Replacing the long-range repulsion in cytosine by a short-range lower bound

The molecule is C₄H₅N₃O, with the SMILES NC1=NC(=O)NC=C1. Its eight heavy atoms, numbered in that order, have one π orbital each, and the eight bonds are 1–2–3–4–5, 6–7–8, 2–8 and 4–6. The Hamiltonian is H = −t Σ hᵢⱼ + Σ εᵢnᵢ + U Σ nᵢ↑nᵢ↓ + Σ Vᵢⱼ(nᵢ − zᵢ)(nⱼ − zⱼ), where hᵢⱼ = Σσ (c†ᵢσ cⱼσ + h.c.) hops along a bond. Here t = 2.4 eV and U = 11.26 eV. The site energy εᵢ is −10 eV on nitrogens 1 and 6, −2 eV on nitrogen 3, −4 eV on oxygen 5, and 0 elsewhere. The core charge zᵢ is 2 on atoms 1 and 6, and 1 elsewhere. The geometry is idealized as flat, with bonds of 1.4 Å, regular rings and radial bonds from the rings. The last sum has each pair of atoms once. At r Å apart, Vᵢⱼ is Ohno's form U/√(1 + (Ur/14.4)²) rounded to 0.01 eV, which at the shortest distances gives 7.59 eV at 1.40 Å, 5.25 eV at 2.425 Å and 4.68 eV at 2.80 Å.

E₀ is the lowest energy of this finite Pariser–Parr–Pople model with 10 π electrons. How much of the repulsion can a short-range model keep, while staying below it as an operator?

Bounds are rounded outwards (lower ones down, upper ones up), and the uniform repulsion W is rounded down. Errors come from the printed numbers.

Up to one-body terms the repulsion is ½Σᵢⱼ Vᵢⱼnᵢnⱼ, with Vᵢᵢ = U. Its rows are:
atom 1: 11.26, 7.59, 5.25, 3.67, 2.87, 3.28, 3.67, 5.25
atom 2: 7.59, 11.26, 7.59, 5.25, 3.67, 4.68, 5.25, 7.59
atom 3: 5.25, 7.59, 11.26, 7.59, 5.25, 5.25, 4.68, 5.25
atom 4: 3.67, 5.25, 7.59, 11.26, 7.59, 7.59, 5.25, 4.68
atom 5: 2.87, 3.67, 5.25, 7.59, 11.26, 5.25, 3.67, 3.28
atom 6: 3.28, 4.68, 5.25, 7.59, 5.25, 11.26, 7.59, 5.25
atom 7: 3.67, 5.25, 4.68, 5.25, 3.67, 7.59, 11.26, 7.59
atom 8: 5.25, 7.59, 5.25, 4.68, 3.28, 5.25, 7.59, 11.26

Put xᵢ = nᵢ − ρᵢ, with ρ = (1.72, 0.87, 1.36, 0.74, 1.67, 1.5, 1.01, 1.13) rounded from the density of H's numerical ground state, so that Σxᵢ = 0; all eigenvalues below are on such neutral vectors. If V − W is positive semidefinite on them, dropping ½x·(V − W)x can only lower the energy. This is Onsager's argument, and it leaves the repulsion W and a one-body potential. The simpler model's ground state, tried in the full H, also gives an upper bound. A uniform on-site W can be as large as V's least eigenvalue, 1.814 eV, whose charge pattern is (0.09, −0.47, 0.39, −0.47, 0.09, 0.36, −0.36, 0.36). With W = 1.81 eV, the dropped term's mean in H's numerical ground state is spread over V's eigenvectors as follows.

eigenvalue v | ⟨x²⟩ along it | ½(v − 1.81)⟨x²⟩
1.814 | 0.7684 | 0.002
2.503 | 0.5736 | 0.199
2.955 | 0.5672 | 0.325
4.987 | 0.3324 | 0.528
5.614 | 0.3196 | 0.608
10.184 | 0.1491 | 0.624
12.920 | 0.1301 | 0.723

A small semidefinite program then chooses, for each of three ranges, a W that is positive semidefinite on neutral vectors and makes that mean nearly least, and V − W ⪰ 0 is checked exactly after rounding. The table has each entry where some W isn't 0.

atom or pair | V | W on-site | W up to one bond | W up to two bonds
1 | 11.26 | 5.49 | 5.90 | 8.33
2 | 11.26 | 0.58 | 4.33 | 6.33
3 | 11.26 | 3.23 | 4.56 | 7.04
4 | 11.26 | 0.60 | 3.63 | 6.36
5 | 11.26 | 5.59 | 5.86 | 8.41
6 | 11.26 | 2.80 | 4.73 | 6.73
7 | 11.26 | 1.18 | 5.30 | 5.97
8 | 11.26 | 2.94 | 4.12 | 6.69
1–2 | 7.59 | 0 | 1.92 | 3.91
2–3 | 7.59 | 0 | 1.44 | 3.04
2–8 | 7.59 | 0 | 1.18 | 2.89
3–4 | 7.59 | 0 | 1.21 | 3.05
4–5 | 7.59 | 0 | 1.44 | 3.93
4–6 | 7.59 | 0 | 1.08 | 2.93
6–7 | 7.59 | 0 | 1.87 | 2.70
7–8 | 7.59 | 0 | 1.48 | 2.68
1–3 | 5.25 | 0 | 0 | 1.87
1–8 | 5.25 | 0 | 0 | 1.97
2–4 | 5.25 | 0 | 0 | 0.35
2–7 | 5.25 | 0 | 0 | 0.19
3–5 | 5.25 | 0 | 0 | 1.88
3–6 | 5.25 | 0 | 0 | 0.95
3–8 | 5.25 | 0 | 0 | 0.94
4–7 | 5.25 | 0 | 0 | 0.20
5–6 | 5.25 | 0 | 0 | 1.97
6–8 | 5.25 | 0 | 0 | 0.72

Each interacting model's energy is certified by Cholesky factorization in every spin sector, in about 1.2 s. The best determinant found gives −40.549 eV, which is 0.638 eV above the last row's upper bound. Errors are measured from that bound, as shares of this correlation energy.

W | largest eigenvalue of V − W | dropped term's mean in H's state | Σ⟨nᵢ↑nᵢ↓⟩ in the simpler model | E₀ ≥ | E₀ ≤ | lower bound's error
none (Hartree) | 12.92 | 5.578 | 3.22 | −47.666 | −39.750 | 1016%
uniform on-site | 11.11 | 3.009 | 3.15 | −44.572 | −40.682 | 531%
on-site | 10.05 | 2.163 | 3.19 | −43.616 | −40.843 | 381%
up to one bond | 6.14 | 0.878 | 3.15 | −42.124 | −41.119 | 147%
up to two bonds | 1.03 | 0.142 | 3.14 | −41.333 | −41.185 | 23%
all of V | 0.00 | 0.000 | 3.15 | −41.188 | −41.187 | –

Cutting V off in the fluctuations x, while keeping the one-body potential, isn't safe. Taking U alone or U and the bonds' Vᵢⱼ as W leaves least eigenvalues of −9.45 and −10.19 eV in V − W, and gives energies of about −32.861 and −43.703 eV, the first of which is above E₀.